Exactly solvable pieces for the spin-5/2 Heisenberg model on the bilayer star lattice, J = (1, 1, 1)

Spins 5/2 sit on the infinite bilayer star lattice. Its 2D cell has twelve sites (A1 to A12), and A5(0,−1) is A5 shifted by (0,−1) cells. Each cell's 24 bonds form three symmetry classes:
class 1, J₁ = 1: A1–A3, A1–A12, A2–A7, A2–A9, A3–A12, A4–A5, A4–A8, A5–A8, A6–A10, A6–A11, A7–A9, A10–A11 (in a layer, making triangles)
class 2, J₂ = 1: A1–A5(0,−1), A2–A6(0,−1), A3–A4, A7–A11(−1,0), A8–A12(1,0), A9–A10 (in a layer, making dimers)
class 3, J₃ = 1: A1–A2, A3–A9, A4–A10, A5–A6, A7–A12, A8–A11 (rungs, making dimers)
H = Σ J Sᵢ·Sⱼ counts each bond once, with ħ = 1. Bound the ground-state energy per site, e.

Decimal bounds are rounded outwards (lower ones down, upper ones up). Gaps and percentages come from the printed numbers.

Let cₖ be the mean of ⟨S·S⟩ over class k. The classes have 1, 1/2 and 1/2 bonds per site, so e = c₁ + (1/2)c₂ + (1/2)c₃. An operator inequality on a small piece, averaged over its symmetry copies, constrains c₁, c₂ and c₃ in any state. Minimizing e under such constraints gives a lower bound. A piece's sites are numbered as listed, and a sum of spins shares its letter with its quantum number.

Single bonds allow −35/4 ≤ c₁, c₂, c₃ ≤ 25/4, so e ≥ −35/2, with the optimum c = (−35/4, −35/4, −35/4).

Stars.
(a) On the four-arm star {A1, A2, A3, A12, A5(0,−1)}, K = S₂+S₃+S₄+S₅ and T = S₁+K give S₁·K = (1/2)T(T+1) − (1/2)K(K+1) − 35/8, with minimum −55/2 at (K, T) = (10, 15/2) (next −25 at (9, 13/2), then −45/2 at (8, 11/2)). Its bonds 1–3, 1–4 (class 1), 1–5 (class 2) and 1–2 (class 3) give 2c₁ + c₂ + c₃ ≥ −55/2, which the last optimum's −35 violates.
By (a), e = (1/2)(2c₁ + c₂ + c₃) ≥ −55/4, now at c = (−25/4, −35/4, −25/4).

Simplices.
(b) On the triangle {A1, A3, A12}, T = S₁+S₂+S₃ gives S₁·S₂ + S₁·S₃ + S₂·S₃ = (1/2)T(T+1) − 105/8, with minimum −51/4 at T = 1/2 (next −45/4 at 3/2, then −35/4 at 5/2). Its three bonds of class 1 give 3c₁ ≥ −51/4, which the last optimum's −75/4 violates.
The new optimum also rests on a piece of an earlier kind.
(c) On the two-arm star {A1, A2, A5(0,−1)}, K = S₂+S₃ and T = S₁+K give S₁·K = (1/2)T(T+1) − (1/2)K(K+1) − 35/8, with minimum −15 at (K, T) = (5, 5/2) (next −25/2 at (4, 3/2), then −23/2 at (5, 7/2)). Its bonds 1–3 (class 2) and 1–2 (class 3) give c₂ + c₃ ≥ −15, which the last optimum's −15 just meets.
By (c) and (b), e = (1/2)(c₂ + c₃) + (1/3)(3c₁) ≥ −15/2 − 17/4 = −47/4, now at c = (−17/4, −35/4, −25/4).

Complete multipartite pieces.
(d) On the square {A1, A7, A2, A12} (opposite corners first), K = S₁+S₂, L = S₃+S₄ and T = K+L give K·L = (1/2)T(T+1) − (1/2)L(L+1) − (1/2)K(K+1), with minimum −30 at (K, L, T) = (5, 5, 0) (next −29 at (5, 5, 1)). Its bonds 1–4, 2–3 (class 1) and 1–3, 2–4 (class 3) give 2c₁ + 2c₃ ≥ −30, which the last optimum's −21 satisfies.
They gain nothing, as c = (−17/4, −35/4, −25/4) still satisfies both inequalities kept for these pieces. The other is 2c₂ + 2c₃ ≥ −30, from equal weights on the square {A1, A6(0,−1), A2, A5(0,−1)} (opposite corners first).

Pieces with weighted inner bonds.
(e) On the 5-site piece {A1, A2, A5(0,−1), A3, A12}, K = S₄+S₅, L = S₂+S₃+K and T = S₁+L give 6S₁·L + 5S₄·S₅ = 3T(T+1) − 3L(L+1) + (5/2)K(K+1) − 70, with minimum −595/4 at (K, L, T) = (2, 7, 9/2) and (3, 8, 11/2) (next −575/4 at (1, 6, 7/2) and (4, 9, 13/2)). Its bonds 1–4, 1–5, 4–5 (class 1), 1–3 (class 2) and 1–2 (class 3), counted with their weights, give 17c₁ + 6c₂ + 6c₃ ≥ −595/4, which the last optimum's −649/4 violates.
By (c) and (e), e = (5/34)(c₂ + c₃) + (1/17)(17c₁ + 6c₂ + 6c₃) ≥ −75/34 − 35/4 = −745/68, now at c = (−235/68, −35/4, −25/4).

Trial states give upper bounds.
Point the spins in a plane, with A1 at 0°, A2 at 180°, A3 at 120°, A4 at 300°, A5 at 180°, A6 at 0°, A7 at 60°, A8 at 60°, A9 at 300°, A10 at 120°, A11 at 240°, A12 at 240° in every cell. Then c₁ = (25/4)cos 120°, c₂ = (25/4)cos 180° and c₃ = (25/4)cos 180°, so e ≤ −75/8 = −9.375.
Put A2, A4, A5, A9, A11 and A12 down and A1, A3, A6, A7, A8 and A10 up in every cell. Then 8 of 12, 6 of 6 and 6 of 6 bonds are antiparallel, so c = (−25/12, −25/4, −25/4) and e ≤ −25/3 < −8.3333.
On each antiparallel bond, with i up and j down, now apply exp(−2iθ SˣᵢSʸⱼ), and write s = sin θ, u = cos θ. These gates commute, and a partner of spin S shortens a site's mean spin by u^(2S). Summing 2S over a site's partners gives m = 15 (A1, A2, A3, A4, A5, A6, A9, A10) and 20 (A7, A8, A11, A12). With g = uᵐ⁻¹, a gated bond's ⟨S·S⟩ is multiplied by gᵢgⱼ + s(gᵢ + gⱼ), and any other's by u^(2S) for each partner that its ends don't share:
  c₁ = (25/12)u²⁰ − (25/6)u³³ − (25/6)su¹⁴ − (25/6)su¹⁹
  c₂ = −(25/6)u²⁸ − (25/12)u³⁸ − (25/3)su¹⁴ − (25/6)su¹⁹
  c₃ = −(25/6)u²⁸ − (25/12)u³⁸ − (25/3)su¹⁴ − (25/6)su¹⁹
At s = 0.07, c ≈ (−2.4190, −6.6294, −6.6294) and e ≤ −9.0484.
Or isolate the squares {A1, A7, A2, A12}, {A3, A10, A4, A9} and {A5, A11, A6, A8}, repeated in every cell. Rotation-averaged ground states make all other bonds vanish. On {A1, A7, A2, A12}, the levels are those of (d). So e ≤ (−3 × 30)/12 = −15/2 = −7.5.

Each row keeps the pieces above it, except in the last column. Gaps run from the exact fractions above to the −75/8 of the coplanar state, relative to its magnitude.
pieces added | inequalities kept for these pieces (the strongest for each left side) | e ≥ | gap | e ≥ from these and single bonds
single bonds | 6 | −17.5000 | 87% | −17.5000
stars | 8 | −13.7500 | 47% | −13.7500
simplices | 1 | −11.7500 | 25% | −13.0000
complete multipartite pieces | 2 | −11.7500 | 25% | −16.2500
pieces with weighted inner bonds | 32 | −10.9559 | 17% | −11.3096
The last column also rests on:
  21c₁ + 8c₂ + 8c₃ ≥ −775/4, from weights 8 (1–2, 1–3, 1–4, 1–5) and 5 (4–5) on the 5-site piece {A1, A2, A5(0,−1), A3, A12}
  for simplices, e = (1/2)c₂ + (1/2)c₃ + (1/3)(3c₁) ≥ −35/8 − 35/8 − 17/4 = −13
  for complete multipartite pieces, e = (1/2)c₁ + (1/2)c₂ + (1/4)(2c₁ + 2c₃) ≥ −35/8 − 35/8 − 15/2 = −65/4
  for pieces with weighted inner bonds, e = (5/42)c₂ + (5/42)c₃ + (1/21)(21c₁ + 8c₂ + 8c₃) ≥ −25/24 − 25/24 − 775/84 = −475/42
Of the inequalities kept in all rows together, 36 aren't printed above, as no bound in the table needs them.

So −10.9559 ≤ e ≤ −9.3750. The coplanar state, with c = (−25/8, −25/4, −25/4), leaves slack 5/2 in (c) and 165/8 in (e). Multiplied by 5/34 and 1/17, that is 23% and 77% of the gap of 215/136. With e ≤ −75/8, single bonds and the lettered inequalities force −4.250 ≤ c₁ ≤ −1.875; c₂ ≤ −1.500; c₃ ≤ −1.500.

Varying J₃ alone also uses:
  17c₁ + 6c₂ ≥ −445/4, from weights 6 (1–2, 1–3, 1–4) and 5 (3–4) on the tailed triangle {A1, A5(0,−1), A3, A12}
The bound is then a broken line:
J₃ | optimal c | e ≥
0 to 1 | (−235/68, −35/4, −25/4) | −1065/136 − (25/8)J₃
1 to 2 | (−235/68, −25/4, −35/4) | −895/136 − (35/8)J₃